Testing the textbook uncertainty estimate for a Coulomb-plus-quadratic potential in two dimensions

(a) A particle in two dimensions has H = −∇² + V with V = r² − 16/r (ħ²/2m = 1). E₀ is its lowest energy with angular momentum ℓ = 1. The kinetic energy here is at least 4/⟨r²⟩. Let C be the minimum over s > 0 of F = 4/s² + V(s). Prove or refute the claim E₀ ≥ C.
(b) As in (a), with V = 9r² − 16/r.

Bounds are rounded outwards (lower ones down, upper ones up). Gaps and percentages come from the rounded numbers as printed.

(a) Writing ψ = re^(iθ)f(r) makes f a radial function in 4 dimensions, with ∇²f = f″ + 3f′/r and weight r³.

Jensen's inequality would settle it if V were convex in r², but −16/r is concave in it. Here F = s² − 16/s + 4/s², and
  s²(F + 16) = s⁴ + 16s² − 16s + 4 = 16(s − 1/2)² + s⁴ ≥ 0
while F(1/2) = 1/4 − 32 + 16 = −63/4 = −15.75. So C is at most that, and at least −16.

The state f = e^(−ar) has ⟨rⁿ⁺¹⟩/⟨rⁿ⟩ = (n + 4)/(2a), and kinetic energy a². So ⟨H⟩ = a² + 5/a² − 32a/3, which has a minimum near a = 5.37, and a = 5 gives E₀ ≤ 25 + 1/5 − 160/3 = −422/15 < −28.133. That is less than C, so the claim is false.

A valid lower bound. For real W(r), integrating ‖f′ + Wf‖² by parts gives H = A†A + U, with A = d/dr + W and U = V + div W − W², where div W = W′ + 3W/r (it is enough to treat f that vanish near r = 0). As A†A ≥ 0, E₀ ≥ inf U, and a number lies under U if the difference can be written with no negative term. With W = br + a, U = (1 − b²)r² − 2abr + 4b − a² + (3a − 16)/r, and inf U is largest near a = 5.33 and b = 0.0697. For W = r/15 + 16/3,
  div W = 4/15 + 16/r and W² = r²/225 + 32r/45 + 256/9
  U = 224r²/225 − 32r/45 − 1268/45
  U + 2972/105 = 224r²/225 − 32r/45 + 8/63 = (224/225)(r − 5/14)² ≥ 0
so E₀ ≥ −2972/105 > −28.305.

So −28.305 ≤ E₀ ≤ −28.133, a gap of 0.60% of the kinetic energy (28.8). Numerically (uncertified) E₀ ≈ −28.2703. On the same scale the lower bound misses it by 0.12%, and the upper by 0.48%. C ≈ −15.7537 lies above the numerical E₀ by 43% of that scale.

(b) Jensen's inequality would settle it if V were convex in r², but −16/r is concave in it. Here F = 9s² − 16/s + 4/s², and
  s²(F + 14) = 9s⁴ + 14s² − 16s + 4 = 9(s² − 1/5)² + (88/5)(s − 5/11)² + 1/275 ≥ 0
while F(1/2) = 9/4 − 32 + 16 = −55/4 = −13.75. So C is at most that, and at least −14.

The state f = e^(−ar) has ⟨rⁿ⁺¹⟩/⟨rⁿ⟩ = (n + 4)/(2a), and kinetic energy a². So ⟨H⟩ = a² + 45/a² − 32a/3, which has a minimum near a = 5.59, and a = 6 gives E₀ ≤ 36 + 5/4 − 64 = −107/4 = −26.75. That is less than C, so the claim is false.

A valid lower bound. With W = kr + b + a/r, U = (9 − k²)r² − 2bkr − 2ak − b² + 4k + (−2ab + 3b − 16)/r + (2a − a²)/r², and inf U is largest near a = 0.00996, b = 5.22 and k = 0.854. For W = 4r/5 + 131/25 + 1/(125r),
  div W = 16/5 + 393/(25r) + 2/(125r²) and W² = 16r²/25 + 1048r/125 + 17169/625 + 262/(3125r) + 1/(15625r²)
  U = 209r²/25 − 1048r/125 − 15169/625 − 1137/(3125r) + 249/(15625r²)
  r²(U + 678/25) = 209r⁴/25 − 1048r³/125 + 1781r²/625 − 1137r/3125 + 249/15625 = (r − 1/10)²[(209/25)(r − 839/2090)² + 229/52250] + (9/125)(r − 11/60)² ≥ 0
so E₀ ≥ −678/25 = −27.12.

So −27.12 ≤ E₀ ≤ −26.75, a gap of 1.2% of the kinetic energy (31.1). Numerically (uncertified) E₀ ≈ −26.971. On the same scale the lower bound misses it by 0.48%, and the upper by 0.71%. C ≈ −13.981 lies above the numerical E₀ by 42% of that scale.